Handy–Bessis bounds for a superconducting island with Josephson energy −10 cos φ + 0.6 sin 3φ

A superconducting island has H = 4n² + V in units of its charging energy e²/2C, with V = −10 cos φ + 0.6 sin 3φ. The phase φ has period 2π, and n = −i d/dφ counts Cooper pairs, with no cut-off. V has a local minimum of −10.1 at φ ≈ −0.160; a local maximum of 10.1 at φ ≈ 2.98. Bound the lowest level, E₀.

Bounds, including derived ones, are rounded outwards (lower ones down, upper ones up). Widths come from the printed numbers.

The lowest state has no node, so cₜ = ∫ψ cos tφ dφ and sₜ = ∫ψ sin tφ dφ are the moments of a positive measure. For a test function h, (H − E)h = R with
  R = −4h″ + (−10 cos φ + 0.6 sin 3φ − E)h.
At E = E₀, ∫Rψ dφ = 0. Taking h = cos tφ and sin tφ gives
  −5cₜ₊₁ + [4t² − E]cₜ − 5cₜ₋₁ + 0.3sₜ₊₃ − 0.3sₜ₋₃ = 0
  −0.3cₜ₊₃ + 0.3cₜ₋₃ − 5sₜ₊₁ + [4t² − E]sₜ − 5sₜ₋₁ = 0
With c₀ = 1, in terms of E, c₁, s₁, c₂, s₂ and c₃,
  s₃ = (5E + 50c₁)/3
  c₄ = (40s₁ − 10Es₁ + 3c₂ − 50s₂)/3
  s₄ = (50 − 40c₁ + 10Ec₁ + 50c₂ − 3s₂)/3
  c₅ = (−250E − 2491c₁ − 150s₁ + 480s₂ − 30Es₂)/9
  s₅ = (50c₁ − 3s₁ − 160c₂ + 10Ec₂ + 50c₃)/3

Their Toeplitz matrix must be positive. Where that fails, some h has R > 0, which the integral above forbids at E₀. At E = −8.6,
  h = 1.4 + cos φ
  h″ = −cos φ
  R = 7.04 − 1.4 cos φ − 5 cos 2φ + 0.3 sin 2φ + 0.84 sin 3φ + 0.3 sin 4φ
R is positive, with minimum 0.25 at φ ≈ −0.175. As h > 0 too, the local energy E + R/h exceeds E, and E₀ > −8.6 (Barta).
At E = −6.1,
  h = 37.4 + 37 cos φ − 2 sin φ + 10 cos 2φ + cos 3φ − sin 3φ
  h″ = −37 cos φ + 2 sin φ − 40 cos 2φ − 9 cos 3φ + 9 sin 3φ
  R = 42.84 − 50.3 cos φ − 17.2 sin φ + 30.4 cos 2φ + 26.1 sin 2φ − 7.9 cos 3φ − 19.66 sin 3φ − 4.4 cos 4φ + 16.1 sin 4φ + 3 sin 5φ + 0.3 cos 6φ + 0.3 sin 6φ
R is positive, with minimum 0.76 at φ ≈ −0.301. Also h > 0, so E₀ > −6.1.
At E = −5.5,
  h = −33 − 42 cos φ − 0.5 sin φ − 10 cos 2φ + 0.3 sin 2φ − cos 3φ + sin 3φ
  h″ = 42 cos φ + 0.5 sin φ + 40 cos 2φ − 1.2 sin 2φ + 9 cos 3φ − 9 sin 3φ
  R = 28.8 − 18.91 cos φ − 9.25 sin φ − 0.15 cos 2φ − 8.65 sin 2φ + 8.5 cos 3φ + 20.2 sin 3φ + 5.15 cos 4φ − 17.6 sin 4φ − 0.09 cos 5φ − 3 sin 5φ − 0.3 cos 6φ − 0.3 sin 6φ
R is positive, with minimum 0.68 at φ ≈ −0.893. Here h changes sign at φ ≈ 2.86 and π. Kept only where h < 0, so that hR < 0, the test function is a trial state of energy below E, so E₀ < −5.5.
The table has the best bounds found as more moments are used, each with an exactly checked h. Diagonalization guides the search for E. The interval's width is relative to the first excitation energy, E₁ − E₀ ≈ 7.90.

moments up to | matrix size | E₀ | width | seconds
harmonic 4 | 5 | [−8.4, 0.1] | 1.1 | 0.03
harmonic 6 | 7 | [−6.04, −5.56] | 0.061 | 0.04
harmonic 8 | 9 | [−5.814, −5.800] | 0.0018 | 0.06
harmonic 10 | 11 | [−5.80708, −5.80677] | 3.9×10⁻⁵ | 0.1
harmonic 12 | 13 | [−5.8069282, −5.8069248] | 4.3×10⁻⁷ | 0.1
harmonic 14 | 15 | [−5.80692654, −5.80692650] | 5.1×10⁻⁹ | 0.2

Perturbation theory about the free island multiplies its lowest state by 1 + h₁ + h₂ + …, with
  h₁ = (150 cos φ − sin 3φ)/60
  h₂ = (22500 cos 2φ − 1500 sin 2φ − 375 sin 4φ − cos 6φ)/28800
Its energy term vanishes at orders 3 and 5. Its partial sums, of the terms as rounded, compare with the best bounds on E₀ as follows.

order | energy term | sum | (sum − nearer bound)/(E₁ − E₀)
0 and 1 | 0 | 0 | 0.74
2 | −2501/200 ≈ −12.51 | −12.51 | −0.85
4 | ≈ 34.17 | 21.66 | 3.5
6 | ≈ −196.61 | −174.95 | −21

Let E* be the lowest level for V = −5 cos φ + 0.6 sin 3φ. With test functions h,
  R = −4h″ + (−5 cos φ + 0.6 sin 3φ − E)h
  −2.5cₜ₊₁ + [4t² − E]cₜ − 2.5cₜ₋₁ + 0.3sₜ₊₃ − 0.3sₜ₋₃ = 0
  −0.3cₜ₊₃ + 0.3cₜ₋₃ − 2.5sₜ₊₁ + [4t² − E]sₜ − 2.5sₜ₋₁ = 0
  s₃ = (5E + 25c₁)/3
  c₄ = (40s₁ − 10Es₁ + 3c₂ − 25s₂)/3
  s₄ = (25 − 40c₁ + 10Ec₁ + 25c₂ − 3s₂)/3
At E = −2.4,
  h = 840 + 630 cos φ − 40 sin φ + 100 cos 2φ − 10 sin 2φ + cos 3φ − 20 sin 3φ
  h″ = −630 cos φ + 40 sin φ − 400 cos 2φ + 40 sin 2φ − 9 cos 3φ + 180 sin 3φ
  R = 435 − 421 cos φ − 201 sin φ + 250.5 cos 2φ + 155 sin 2φ − 211.6 cos 3φ − 239 sin 3φ + 9.5 cos 4φ + 239 sin 4φ + 3 cos 5φ + 30 sin 5φ + 6 cos 6φ + 0.3 sin 6φ
R is positive, with minimum 5.7 at φ ≈ −0.222. Also h > 0, so E* > −2.4.
At E = −1.9,
  h = −448 − 420 cos φ − 13 sin φ − 60 cos 2φ + 6 sin 2φ − cos 3φ + 10 sin 3φ
  h″ = 420 cos φ + 13 sin φ + 240 cos 2φ − 24 sin 2φ + 9 cos 3φ − 90 sin 3φ
  R = 201.8 − 86.2 cos φ − 109.7 sin φ − 25.4 cos 2φ − 11.1 sin 2φ + 112.1 cos 3φ + 95.2 sin 3φ + 6.4 cos 4φ − 151 sin 4φ − 1.8 cos 5φ − 18 sin 5φ − 3 cos 6φ − 0.3 sin 6φ
R is positive, with minimum 4.3 at φ ≈ −0.988. Here h < 0, so the local energy E + R/h is below E, and E* < −1.9.
Moments up to harmonic 14 put E* in [−2.15916565, −2.15916562], and E* − E₀ in [3.64776085, 3.64776092].